Stability against breakup of charges (+2, +2, −1, −3) of masses (5, 1.5, 1, 1) in a plane

Four point charges move in a continuous plane, with H = Σ pᵢ²/2mᵢ + Σᵢ<ⱼ qᵢqⱼ/rᵢⱼ and ħ = 1. Particles 1 to 4 have charges +2, +2, −1, −3 and masses 5, 1.5, 1, 1. E is the bottom of the spectrum, at zero total momentum. Labels such as 13 name groups of particles. Is there a bound state, and by how much?

All bounds are rounded outwards (lower ones down, upper ones up). Percentages come from the printed numbers and, except the first trial function's, are rounded down.

By the HVZ theorem the continuum starts at the lowest breakup into two fragments. A trial energy proves binding only against lower bounds on those. A fragment with no attraction counts as 0, and a pair with attraction −g/r and ν = 1/mᵢ + 1/mⱼ has −2g²/ν. Triples are bounded below by a verified local energy (Barta) or by their pairs. Upper bounds come from Gaussians or from their own breakups. Rounded outwards:
13: g = 2, ν = 1.2, energy [−6.667, −6.666]
14: g = 6, ν = 1.2, energy −60
23: g = 2, ν = 5/3, energy −4.8
24: g = 6, ν = 5/3, energy −43.2
123: [−6.680, −6.666], not shown to be below its pair 13
124: [−73.904, −73.505], at least 22% below its pair 14
134: [−60.101, −60.000], not shown to be below its pair 14
234: [−43.261, −43.200], not shown to be below its pair 24

The breakups are:
fragments | their charges | energy
124 + 3 | +1, −1 | [−73.904, −73.505]
14 + 23 | −1, +1 | −64.8
134 + 2 | −2, +2 | [−60.101, −60.000]
13 + 24 | +1, −1 | [−49.867, −49.866]
234 + 1 | −2, +2 | [−43.261, −43.200]
123 + 4 | +3, −3 | [−6.680, −6.666]
12 + 34 | +4, −4 | 0
The lowest is 124 + 3. If the lowest breakup has oppositely charged fragments, their 1/r tail binds them. Here every breakup is of that type. So the system is bound whatever a trial function gives.

A first trial function is exp(−Σ aᵢⱼrᵢⱼ²), with a₁₃ = 0.64, a₁₄ = 38, a₂₃ = 1.1, a₂₄ = 3.0 and the rest zero. Its kinetic energy is Σaν ≈ (0.64 × 1.2 + 38 × 1.2 + 1.1 × 5/3 + 3.0 × 5/3) ≈ 53.2. Each ⟨1/r⟩ is √(2π/Ω), where Ω is the pair's resistance in a network of conductances aᵢⱼ: Ω₁₂ = 0.3140, Ω₁₃ = 0.7002, Ω₁₄ = 0.02607, Ω₂₃ = 0.6172, Ω₂₄ = 0.2941, Ω₃₄ = 0.6972. The potential energy is 4 × 4.473 − 2 × 2.996 − 6 × 15.52 − 2 × 3.191 − 6 × 4.622 + 3 × 3.002 ≈ −106.3. The total, about −53.1, is 28% short of −73.904.

Sums of such Gaussians, with every aᵢⱼ locally optimized as a random search adds terms, under a growing cap on their widths, give in ball arithmetic the upper bounds U. Margins are relative, and rounded down.
Gaussians | U | margin below −73.904 | below −73.505 (no proof) | seconds
1 | −54.6 | −26.2% | −25.8% | 0.02
3 | −68.7 | −7.05% | −6.54% | 0.06
8 | −73.9 | −0.00542% | 0.537% | 0.2
20 | −75.246 | 1.81% | 2.36% | 0.6
60 | −75.653 | 2.36% | 2.92% | 1.8
200 | −75.697 | 2.42% | 2.98% | 8.3

U first passes −73.904 with 20 Gaussians. The system is bound, by at least 1.79. A separate splitting of H into triples gives E ≥ −79.14, so the binding energy is at most 5.64.

In the last trial state (⟨1/r⟩ is rounded so as to raise the energy, and ⟨r⟩ is uncertified):
pairs | qᵢqⱼ | ⟨1/r⟩ | ⟨r⟩ | ⟨r⟩ of the pair alone
12 | +4 | 7.2865 | 0.212 | –
13 | −2 | 3.7151 | 0.515 | 0.300
14 | −6 | 18.459 | 0.111 | 0.100
23 | −2 | 3.8413 | 0.517 | 0.417
24 | −6 | 10.771 | 0.192 | 0.139
34 | +3 | 3.3189 | 0.526 | –